Masses 1, 1, 2 and 10 with charges 1, 3, 3 and 2 in a 3D trap, at coupling 0.2

In the 3D continuum (ħ = 1), with no exchange symmetry imposed,
H = p₁²/2 + p₂²/2 + p₃²/4 + p₄²/20 + r₁²/2 + 3r₂²/2 + 3r₃²/2 + r₄² + 0.6/r₁₂ + 0.6/r₁₃ + 0.4/r₁₄ + 1.8/r₂₃ + 1.2/r₂₄ + 1.2/r₃₄.
Bound the lowest energy E.

Final and intermediate bounds are rounded outwards (lower ones down, upper ones up), with their coefficients rounded in the safe direction. Gaps come from the printed bounds.

1. No repulsion. Dropping the positive repulsion leaves independent oscillators, so E ≥ (3/2)(1 + √3 + √6/2 + √5/5) ≥ 6.606.

2. Tangents. By convexity in r², g/r ≥ 3g/(2d) − gr²/(2d³):
d = 1.8: 0.6/r₁₂ ≥ 0.5 − 0.103r₁₂²/2
d = 1.7: 0.6/r₁₃ ≥ 0.5294 − 0.123r₁₃²/2
d = 1.6: 0.4/r₁₄ ≥ 0.375 − 0.098r₁₄²/2
d = 1.5: 1.8/r₂₃ ≥ 1.8 − 0.534r₂₃²/2
d = 1.4: 1.2/r₂₄ ≥ 1.2857 − 0.438r₂₄²/2
d = 1.3: 1.2/r₃₄ ≥ 1.3846 − 0.547r₃₄²/2
The potential is then at least 5.8747 + Σ Kᵢⱼrᵢ·rⱼ/2, with K = [0.676, 0.103, 0.123, 0.098; 0.103, 1.925, 0.534, 0.438; 0.123, 0.534, 1.796, 0.547; 0.098, 0.438, 0.547, 0.917].

3. A sum of squares. For symmetric B and the mass matrix M, Σ ‖(∇ⱼ + (Br)ⱼ)ψ‖²/(2mⱼ) ≥ 0 says that the kinetic energy plus r·BM⁻¹Br/2 is at least (3/2)Σ Bᵢᵢ/mᵢ. B = [0.8, 0.04, 0.06, 0.07; 0.04, 1.36, 0.23, 0.24; 0.06, 0.23, 1.84, 0.41; 0.07, 0.24, 0.41, 2.72] leaves
K − BM⁻¹B = [0.03211, 0.00802, 0.00773, 0.00106; 0.00802, 0.04159, −0.00264, −0.00363; 0.00773, −0.00264, 0.02989, −0.00112; 0.00106, −0.00363, −0.00112, 0.03061],
which is diagonally dominant, hence nonnegative. Dropping it, E ≥ 5.8747 + (3/2)(0.8 + 1.36 + 1.84/2 + 2.72/10) ≥ 10.902.

4. A Gaussian trial state. In exp(−r·Cr/20), ⟨pᵢ²⟩ = 0.15Cᵢᵢ, and each Cartesian component has the covariance 5C⁻¹. A component of rᵢⱼ has the variance σ² = 5(C⁻¹ᵢᵢ + C⁻¹ⱼⱼ − 2C⁻¹ᵢⱼ), and ⟨1/rᵢⱼ⟩ = √(2/π)/σ. Take C = [8, 1, 1, 1; 1, 13, 3, 3; 1, 3, 17, 5; 1, 3, 5, 23], whose leading minors are 8, 103, 1672, 35328, with C⁻¹ = [4488, −276, −180, −120; −276, 2898, −414, −276; −180, −414, 2290, −436; −120, −276, −436, 1672]/35328.
Kinetic energy: 0.075(8 + 13 + 17/2 + 23/10) = 2.385
Trap: (15/2)(4488 + 3·2898 + 3·2290 + 2·1672)/35328 ≤ 4.9669
Repulsion: √(14131.2/π)·(0.6/√7938 + 0.6/√7138 + 0.4/√6400 + 1.8/√6016 + 1.2/√5122 + 1.2/√4834) ≤ 5.1019
So E ≤ 2.385 + 4.9669 + 5.1019 ≤ 12.454.

Result: 10.902 ≤ E ≤ 12.454. The gap is 26.5% of the trial energy's rise above step 1, 5.848.

Second case. With no exchange symmetry imposed,
H = p₁²/2 + p₂²/2 + p₃²/4 + p₄²/20 + r₁²/2 + 3r₂²/2 + 3r₃²/2 + r₄² + 1.5/r₁₂ + 1.5/r₁₃ + 1/r₁₄ + 4.5/r₂₃ + 3/r₂₄ + 3/r₃₄.

1. No repulsion. Dropping the positive repulsion leaves independent oscillators, so E ≥ (3/2)(1 + √3 + √6/2 + √5/5) ≥ 6.60.

2. Tangents. By convexity in r², g/r ≥ 3g/(2d) − gr²/(2d³):
d = 2: 1.5/r₁₂ ≥ 1.125 − 0.188r₁₂²/2
d = 2: 1.5/r₁₃ ≥ 1.125 − 0.188r₁₃²/2
d = 2: 1/r₁₄ ≥ 0.75 − 0.125r₁₄²/2
d = 1.8: 4.5/r₂₃ ≥ 3.75 − 0.772r₂₃²/2
d = 1.7: 3/r₂₄ ≥ 2.647 − 0.611r₂₄²/2
d = 1.7: 3/r₃₄ ≥ 2.647 − 0.611r₃₄²/2
The potential is then at least 12.044 + Σ Kᵢⱼrᵢ·rⱼ/2, with K = [0.499, 0.188, 0.188, 0.125; 0.188, 1.429, 0.772, 0.611; 0.188, 0.772, 1.429, 0.611; 0.125, 0.611, 0.611, 0.653].

3. A sum of squares. B = [0.68, 0.09, 0.1, 0.08; 0.09, 1.14, 0.39, 0.38; 0.1, 0.39, 1.56, 0.47; 0.08, 0.38, 0.47, 1.92] leaves
K − BM⁻¹B = [0.02286, 0.00166, 0.00314, −0.00246; 0.00166, 0.03081, −0.00366, 0.00599; 0.00314, −0.00366, 0.02801, −0.00204; −0.00246, 0.00599, −0.00204, 0.02311],
which is diagonally dominant, hence nonnegative. Dropping it, E ≥ 12.044 + (3/2)(0.68 + 1.14 + 1.56/2 + 1.92/10) ≥ 16.23.

4. A Gaussian trial state. Take C = [6, 1, 1, 1; 1, 11, 4, 4; 1, 4, 14, 5; 1, 4, 5, 15], whose leading minors are 6, 65, 811, 10144, with C⁻¹ = [1731, −109, −70, −63; −109, 1091, −230, −207; −70, −230, 876, −226; −63, −207, −226, 811]/10144.
Kinetic energy: 0.075(6 + 11 + 14/2 + 15/10) ≤ 1.913
Trap: (15/2)(1731 + 3·1091 + 3·876 + 2·811)/10144 ≤ 6.842
Repulsion: √(4057.6/π)·(1.5/√3040 + 1.5/√2747 + 1/√2668 + 4.5/√2427 + 3/√2316 + 3/√2139) ≤ 10.557
So E ≤ 1.913 + 6.842 + 10.557 ≤ 19.32.

Result: 16.23 ≤ E ≤ 19.32. The gap is 24.3% of the trial energy's rise above step 1, 12.72.

Third case. With no exchange symmetry imposed,
H = p₁²/2 + p₂²/2 + p₃²/4 + p₄²/20 + r₁²/2 + 3r₂²/2 + 3r₃²/2 + r₄² + 3/r₁₂ + 3/r₁₃ + 2/r₁₄ + 9/r₂₃ + 6/r₂₄ + 6/r₃₄.

1. No repulsion. As in the last case.

2. Tangents. By convexity in r², g/r ≥ 3g/(2d) − gr²/(2d³):
d = 2.31: 3/r₁₂ ≥ 1.948 − 0.244r₁₂²/2
d = 2.25: 3/r₁₃ ≥ 2 − 0.264r₁₃²/2
d = 2.23: 2/r₁₄ ≥ 1.345 − 0.181r₁₄²/2
d = 2.2: 9/r₂₃ ≥ 6.136 − 0.846r₂₃²/2
d = 2.11: 6/r₂₄ ≥ 4.265 − 0.639r₂₄²/2
d = 2.1: 6/r₃₄ ≥ 4.285 − 0.648r₃₄²/2
The potential is then at least 19.979 + Σ Kᵢⱼrᵢ·rⱼ/2, with K = [0.311, 0.244, 0.264, 0.181; 0.244, 1.271, 0.846, 0.639; 0.264, 0.846, 1.242, 0.648; 0.181, 0.639, 0.648, 0.532].

3. A sum of squares. B = [0.51, 0.13, 0.16, 0.13; 0.13, 1.06, 0.46, 0.42; 0.16, 0.46, 1.39, 0.52; 0.13, 0.42, 0.52, 1.37] leaves
K − BM⁻¹B = [0.01951, −0.00236, 0.00464, 0.00069; −0.00236, 0.00706, −0.00394, −0.00024; 0.00464, −0.00394, 0.01171, 0.00136; 0.00069, −0.00024, 0.00136, 0.01581],
which is diagonally dominant, hence nonnegative. Dropping it, E ≥ 19.979 + (3/2)(0.51 + 1.06 + 1.39/2 + 1.37/10) ≥ 23.58.

4. A Gaussian trial state. Take C = [5, 1, 2, 2; 1, 10, 6, 4; 2, 6, 12, 5; 2, 4, 5, 13], whose leading minors are 5, 49, 392, 4039, with C⁻¹ = [890, 21, −118, −98; 21, 595, −266, −84; −118, −266, 533, −105; −98, −84, −105, 392]/4039.
Kinetic energy: 0.075(5 + 10 + 12/2 + 13/10) ≤ 1.673
Trap: (15/2)(890 + 3·595 + 3·533 + 2·392)/4039 ≤ 9.393
Repulsion: √(1615.6/π)·(3/√1443 + 3/√1659 + 2/√1478 + 9/√1660 + 6/√1155 + 6/√1135) ≤ 17.693
So E ≤ 1.673 + 9.393 + 17.693 ≤ 28.76.

Result: 23.58 ≤ E ≤ 28.76. The gap is 23.4% of the trial energy's rise above step 1, 22.16.